Two qubits with XX coupling, and one mode with anisotropic coupling

With Pauli matrices X, Y, Z and an untruncated oscillator a, in units of a's quantum,
H = 1.5(Z₁ + Z₂) + 0.5X₁X₂ + a†a + [(0.6X₁ + 0.3iY₁ + 0.3X₂ + 0.15iY₂)a† + h.c.].
Bound the ground energy E from below, by sums of squares and by constraints on the ground state's moments.

Bounds are rounded outwards (lower ones down, upper ones up). Gaps and percentages come from the printed numbers.

H is real and commutes with Z₁Z₂(−1)^(a†a). A Ritz state with up to 8 quanta gives E ≤ −3.26166081, which is S ≈ 0.220 below the uncoupled level at −3.0414. Dropping the square A†A with A = 0.6X₁ + 0.3iY₁ + 0.3X₂ + 0.15iY₂ + a leaves −0.5625 + 1.86Z₁ + 1.59Z₂ + 0.14X₁X₂ − 0.09Y₁Y₂, so E ≥ −4.0202, a gap of 3.4 S.

Any other squares A†A may be dropped too, if what remains acts on the qubits alone. Letting A combine a, a† and qubit operators of the same symmetry gives −3.2729, closing 99% of that gap. Further terms in A, the best pair first, with the runners-up in brackets:
Z₁a and Z₁a†: −3.26187, 99.97% closed (in their place, the pair with X₁X₂a would reach about −3.26209 and that with Z₁Z₂a −3.26222).

Pruned and rounded, such a certificate is H = R + Σ Qᵢⱼvᵢ†vⱼ, with Q positive semidefinite and given by its lower triangle:
v = (X₁, iY₁, X₂, iY₂, iZ₁Y₂, a, a†, Z₁a),
Q = [0.782; −0.687, 0.66; 0.387, −0.299, 0.401; −0.414, 0.319, −0.425, 0.456; −0.142, 0.122, −0.081, 0.086, 0.028; 0.127, 0.004, 0.097, −0.084, −0.038, 0.48; 0.361, −0.325, 0.203, −0.221, −0.065, 0, 0.18; −0.029, 0.112, 0, −0.027, 0.013, 0, 0, 0.34].
Expanding reproduces H's terms with oscillators, here up to adjoints:
X₁a: 0.127 + 0.361 + 0.112 = 0.6
iY₁a: 0.029 − 0.004 − 0.325 = −0.3
X₂a: 0.097 + 0.203 = 0.3
iY₂a: 0.084 − 0.221 − 0.013 = −0.15
a†a: 0.48 + 0.18 + 0.34 = 1
iZ₁Y₂a: 0.027 + 0.038 − 0.065 = 0
What remains is R = −2.507 − 0.046Z₁ + 0.65Z₂ − 0.274X₁X₂ − 0.354Y₁Y₂ − 0.162Z₁Z₂, whose lowest eigenvalue gives E ≥ −3.283. This short version closes 97% of the first gap.

Allowing every A that is linear in the oscillator is the same as minimizing ⟨H⟩ over moments of degree 2 with all ⟨A†A⟩ ≥ 0, and gives −3.26166085. An eigenstate also has ⟨[H, O]⟩ = 0.
A ground state has ⟨O†[H, O]⟩ ≥ 0 as well, since O cannot lower its energy. One case limits the fourth moment:
O = a²: ⟨1.2X₁a†²a + 0.6iY₁a†²a + 0.6X₂a†²a + 0.3iY₂a†²a + 2a†²a²⟩ ≤ 0.

In the table O runs over the products whose commutator fits the degree, and ⟨Oᵢ†[H, Oⱼ]⟩ is a positive matrix.
constraints | moments | lower bound | gap/S | time
degree 2: squares | 27 | −3.26166085 | 1.8e-7 | 10 ms
and [H, O] | 27 | −3.26166085 | 1.8e-7 | 20 ms
and O†[H, O] | 27 | −3.26166085 | 1.8e-7 | 30 ms
degree 4: squares alone | 65 | −3.26166085 | 1.8e-7 | 30 ms
and O†[H, O] for O = a² | 65 | −3.26166085 | 1.8e-7 | 40 ms
and [H, O] | 65 | −3.26166083 | 9.1e-8 | 40 ms
and O†[H, O] | 65 | −3.26166082* | 4.5e-8 | 0.1 s
*Proved, but the solver was too inaccurate to tell whether these constraints give more.
Squares of degree 4 alone gain nothing, as their quartic terms cannot cancel. The solver's residuals are bounded with the ground state's ‖aᵏψ‖ ≤ 1.35ᵏ, which follows from taking those powers for O. Maximizing ⟨H⟩ under the last row's constraints gives E ≤ −3.2616608 with no trial state.

With ⟨H⟩ held below the Ritz bound, the sixth row encloses these moments of the equal mixture of ground states:
moment | first row's optimum (uncertified) | proved
⟨Z₁⟩ | −0.907 | [−0.9072, −0.9071]
⟨Z₂⟩ | −0.975 | [−0.9748, −0.9747]
⟨X₁X₂⟩ | −0.096 | [−0.0963, −0.0962]
⟨X₁a⟩ | −0.210 | [−0.2105, −0.2104]
⟨iY₁a⟩ | 0.191 | [0.1909, 0.1910]
⟨X₂a⟩ | −0.084 | [−0.0837, −0.0836]
⟨iY₂a⟩ | 0.097 | [0.0973, 0.0974]
⟨a²⟩ | 0.079 | [0.0794, 0.0795]
⟨a†a⟩ | 0.056 | [0.0557, 0.0558]